The minimal polynomial of six Pauli strings on two qubits

Each site has a spin ½ with Pauli matrices X, Y, Z, and a string is a product of these. Without writing a matrix, find the lowest eigenvalue E₀ of
  (a) H = −X₂ + X₁X₂ + Z₁X₂ − X₁Z₂ + Z₁Z₂ − Z₁Y₂
  (b) H = −4X₂ + 4X₁X₂ + 4Z₁X₂ + 3X₁Z₂ + 4Z₁Z₂ − 3Z₁Y₂

Bounds are rounded outwards (lower ones down, upper ones up). Percentages come from the rounded numbers as printed, and are rounded up.

(a) In H², only commuting pairs leave cross terms:
  2(−X₂)(X₁X₂) = −2X₁
  2(−X₂)(Z₁X₂) = −2Z₁
  2(X₁X₂)(Z₁Z₂) = −2Y₁Y₂
  2(X₁X₂)(−Z₁Y₂) = −2Y₁Z₂
  2(Z₁X₂)(−X₁Z₂) = −2Y₁Y₂
  2(−X₁Z₂)(−Z₁Y₂) = −2Y₁X₂
Multiplying on,
  H² = 6 − 2X₁ − 2Z₁ − 4Y₁Y₂ − 2Y₁Z₂ − 2Y₁X₂
  H³ = −10X₂ + 14X₁X₂ + 12Z₁X₂ − 12X₁Z₂ + 10Z₁Z₂ − 10Z₁Y₂ + 2Y₂ + 2Y₁
  H⁴ = 68 − 24X₁ − 24Z₁ − 48Y₁Y₂ − 24Y₁Z₂ − 24Y₁X₂

Try H⁴ = a + bH + cH² + dH³. Four of the coefficients require
  X₁: −2c = −24
  Y₂: 2d = 0
  constant: a + 6c = 68
  X₂: −b − 10d = 0
The only solution is a = −4, b = 0, c = 12, d = 0, and it fits every string. No lower degree works, so the eigenvalues are exactly the roots of x⁴ − 12x² + 4 = (x² − 4x + 2)(x² + 4x + 2). The factor x² + 4x + 2 first vanishes at −2 − √2 ≈ −3.41 and x² − 4x + 2 first vanishes at 2 − √2 ≈ 0.59. The lowest root is −2 − √2 ≈ −3.4142.

Dividing out that root leaves q(x) = x³ + (−2 − √2)x² + (−6 + 4√2)x + 4 − 2√2, with q(E₀) = −32 − 32√2, and the projector on the lowest level is
  q(H)/q(E₀) = (1/4)[1 + (1/2)X₂ − (√2/2)X₁X₂ + (−1/4 − √2/4)Z₁X₂ + (1/4 + √2/4)X₁Z₂ − (1/2)Z₁Z₂ + (1/2)Z₁Y₂ − (√2/4)X₁ − (√2/4)Z₁ − (√2/2)Y₁Y₂ − (√2/4)Y₁Z₂ − (√2/4)Y₁X₂ + (1/4 − √2/4)Y₂ + (1/4 − √2/4)Y₁].
Its trace is 4·(1/4) = 1, the number of ground states, and each coefficient in the bracket is that string's mean over them. As a check, ⟨H⟩ = −1/2 − √2/2 − 1/4 − √2/4 − 1/4 − √2/4 − 1/2 − 1/2 = −2 − √2.

(b) The cross terms are
  2(−4X₂)(4X₁X₂) = −32X₁
  2(−4X₂)(4Z₁X₂) = −32Z₁
  2(4X₁X₂)(4Z₁Z₂) = −32Y₁Y₂
  2(4X₁X₂)(−3Z₁Y₂) = −24Y₁Z₂
  2(4Z₁X₂)(3X₁Z₂) = 24Y₁Y₂
  2(3X₁Z₂)(−3Z₁Y₂) = 18Y₁X₂
Multiplying on,
  H² = 82 − 32X₁ − 32Z₁ − 8Y₁Y₂ − 24Y₁Z₂ + 18Y₁X₂
  H³ = −584X₂ + 560X₁X₂ + 432Z₁X₂ + 268X₁Z₂ + 360Z₁Z₂ − 396Z₁Y₂ − 224Z₂ + 96Y₂ + 168X₁Y₂ − 72Y₁
  H⁴ = 9736 − 5248X₁ − 5248Z₁ − 1312Y₁Y₂ − 3936Y₁Z₂ + 2952Y₁X₂

Try H⁴ = a + bH + cH² + dH³. Four of the coefficients require
  X₁: −32c = −5248
  Z₂: −224d = 0
  constant: a + 82c = 9736
  X₂: −4b − 584d = 0
The only solution is a = −3712, b = 0, c = 164, d = 0, which fits every string and gives x⁴ − 164x² + 3712. The largest x² is 82 + 2√753 ≈ 136.8817, so E₀ = −√(82 + 2√753).

For comparison, take the state (unnormalized, with Z = 1 on ↑):
  (3 − i)|↑↑⟩ + (3 + 2i)|↑↓⟩ − 7|↓↑⟩ + (−4 + 2i)|↓↓⟩ on sites 1 and 2, with ⟨X₂⟩ = 35/46, ⟨X₁X₂⟩ = −35/46, ⟨X₁Z₂⟩ = −13/46, ⟨Z₁X₂⟩ = −21/46, ⟨Z₁Y₂⟩ = 1/2, ⟨Z₁Z₂⟩ = −8/23
This gives ⟨H⟩ = −4·(35/46) + 4·(−35/46) + 4·(−21/46) + 3·(−13/46) + 4·(−8/23) − 3·(1/2) = −268/23 ≤ −11.6521. So −11.6997 ≤ E₀ ≤ −11.6996, and that state misses at most 0.41% of E₀.